Casimir bounds for Mn₆ as a singly bridged pair of triangles

Sites 1, 2, 5, 6 are Mn⁴⁺ (s = 3/2); sites 3, 4 are Mn³⁺ (s = 2). H = Σ J Sᵢ·Sⱼ over 7 bonds (model values, cm⁻¹):
J = 40 on 1–3, 2–3, 4–5, 4–6
J = 20 on 1–2, 5–6
J = 10 on 3–4
Bound E₀, the lowest of its 6400 energies, by splitting H into solvable pieces.

Bounds are rounded outwards (lower ones down, upper ones up). Gaps, the slack and its shares come from the printed numbers.

If H is a sum of pieces, E₀ is at least the sum of their lowest eigenvalues. S(A) sums the spins on the sites A, so S(A)² = Σ s(s+1) + 2Σ Sᵢ·Sⱼ. Two such spins of sizes a and b, coupled to c (written a ⊗ b → c), have S(A)·S(B) = [c(c+1) − a(a+1) − b(b+1)]/2. Images are under the 8 symmetries generated by (5 6), (1 2) and (1 5)(2 6)(3 4).

Minimizing each bond, E₀ ≥ −2×20×(3/2)×(3/2 + 1) − 4×40×(3/2)×(2 + 1) − 10×2×(2 + 1) = −930. That would need S₃·S(1,2,4) = −2×4.5 − 6 = −15, below its minimum −12.

A star is a site with some of its neighbours. A linear program shares the couplings among stars:
  5 S₃·S(1,2,4) ≥ −5×2×(5 + 1) = −60; likewise S₄·S(3,5,6)
  10 S₁·S(2,3) ≥ −10×(3/2)×(7/2 + 1) = −67.5; likewise S₂·S(1,3), S₅·S(4,6) and S₆·S(4,5)
  25 S₃·S(1,2) ≥ −25×2×(3 + 1) = −200; likewise S₄·S(5,6)
Pairs in several pieces get their full J: 2×10 = 20 on 1–2; 25 + 10 + 5 = 40 on 1–3; 2×5 = 10 on 3–4 (and pairs equivalent by symmetry). So E₀ ≥ −2×60 − 4×67.5 − 2×200 = −790. No weights do better: ⟨Sᵢ·Sⱼ⟩ = −2.75 on 1–2, 5–6; −4 on 1–3, 2–3, 3–4, 4–5, 4–6 obeys all such inequalities at this energy. But it makes S(1,2,3)² = 13.5 + 2×(−2.75 − 2×4) = −8, below its minimum 0.

Adding triangles:
  5 S₃·S(1,2,4) ≥ −5×2×(5 + 1) = −60; likewise S₄·S(3,5,6)
  10 S(1,2,3)² ≥ 0; likewise S(4,5,6)²
  15 S₃·S(1,2) ≥ −15×2×(3 + 1) = −120; likewise S₄·S(5,6)
Pairs in several pieces get their full J: 20 + 15 + 5 = 40 on 1–3; 2×5 = 10 on 3–4 (and pairs equivalent by symmetry). Subtract the squares' s(s+1) terms, 20×6 + 40×3.75 = 270. So E₀ ≥ −2×60 − 2×120 − 270 = −630.

S(A)², S(B)² and S(A)·S(B) commute, so mixed pieces are solvable too, bonded or not:
  5 S₃·S(1,2,4) ≥ −5×2×(5 + 1) = −60; likewise S₄·S(3,5,6)
  35 S₃·S(1,2) + 10 S(1,2)² is least at 2 ⊗ 3 → 1: 35×(−8) + 10×12 = −160 [2 images]
Pairs in several pieces get their full J: 35 + 5 = 40 on 1–3; 2×5 = 10 on 3–4 (and pairs equivalent by symmetry). Subtract the squares' s(s+1) terms, 40×3.75 = 150. So E₀ ≥ −2×60 − 2×160 − 150 = −590.

Any state's mean energy bounds E₀ from above. A collinear state with 3, 5, 6 down frustrates 1–2, 5–6 and gives −4×120 − 40 + 2×45 = −430. In a coupled state Sᵢ acts as gᵢS(A) (projection theorem), with g = 1 at first. Joining A to B adds the energy K times the product S(A)·S(B), where K = Σ J gᵢgⱼ over the bonds between them:
  Align S(1,2) to 3: g = 1/2, inner bonds 20×2.25 = 45.
  Align S(5,6) to 3: g = 1/2, inner bonds 20×2.25 = 45.
  S(1,2) with S₃, 3 ⊗ 2 → 1: product (2 − 12 − 6)/2 = −8, K = 2×40×(1/2) = 40, energy −320; g scales by (12 − 8)/2 = 2 and −1.
  S₄ with S(5,6), 2 ⊗ 3 → 1: product (2 − 6 − 12)/2 = −8, K = 2×40×(1/2) = 40, energy −320; g scales by (6 − 8)/2 = −1 and 2.
  S(1,2,3) with S(4,5,6), 1 ⊗ 1 → 0: product (0 − 2 − 2)/2 = −2, K = 10×(−1)×(−1) = 10, energy −20.
So E₀ ≤ 2×45 − 2×320 − 20 = −570, with S = 0.

method | certified E₀ | relative gap to −575.24
7 bonds | ≥ −930.00 | 62%
+ 12 stars | ≥ −790.00 | 37%
+ 2 triangles | ≥ −630.00 | 9.5%
4 pieces as above | ≥ −590.00 | 2.6%
SDP, ⟨O†O⟩ ≥ 0 for O linear in the spins (5 moments, <0.1 s) | ≥ −668.95 | 16%
SDP, O quadratic (33 moments, <0.1 s) | ≥ −575.51 | 0.047%
collinear | ≤ −430.00 | 25%
coupled | ≤ −570.00 | 0.91%
diagonalization (blocks ≤ 160, <0.1 s) | −575.25 to −575.24 | 0

Uncertified ⟨Sᵢ·Sⱼ⟩, averaged over images, in the ground state (coupled state in brackets): 2.25 (2.25) on 1–2, −3.97 (−4.00) on 1–3, −2.98 (−2.00) on 3–4. The last split's slack, −575.24 + 590 = 14.76, divides among its pieces by how far their means in that state (from unrounded correlations) exceed their minima:
piece | mean | minimum | share with images
5 S₃·S(1,2,4) | −54.6 | −60 | 73%
35 S₃·S(1,2) + 10 S(1,2)² | −158.02 | −160 | 27%

Diagonalization finds S = 0 for the ground state. It puts other total spins, led by 1, above −568.46, so at least 6.78 cm⁻¹ higher.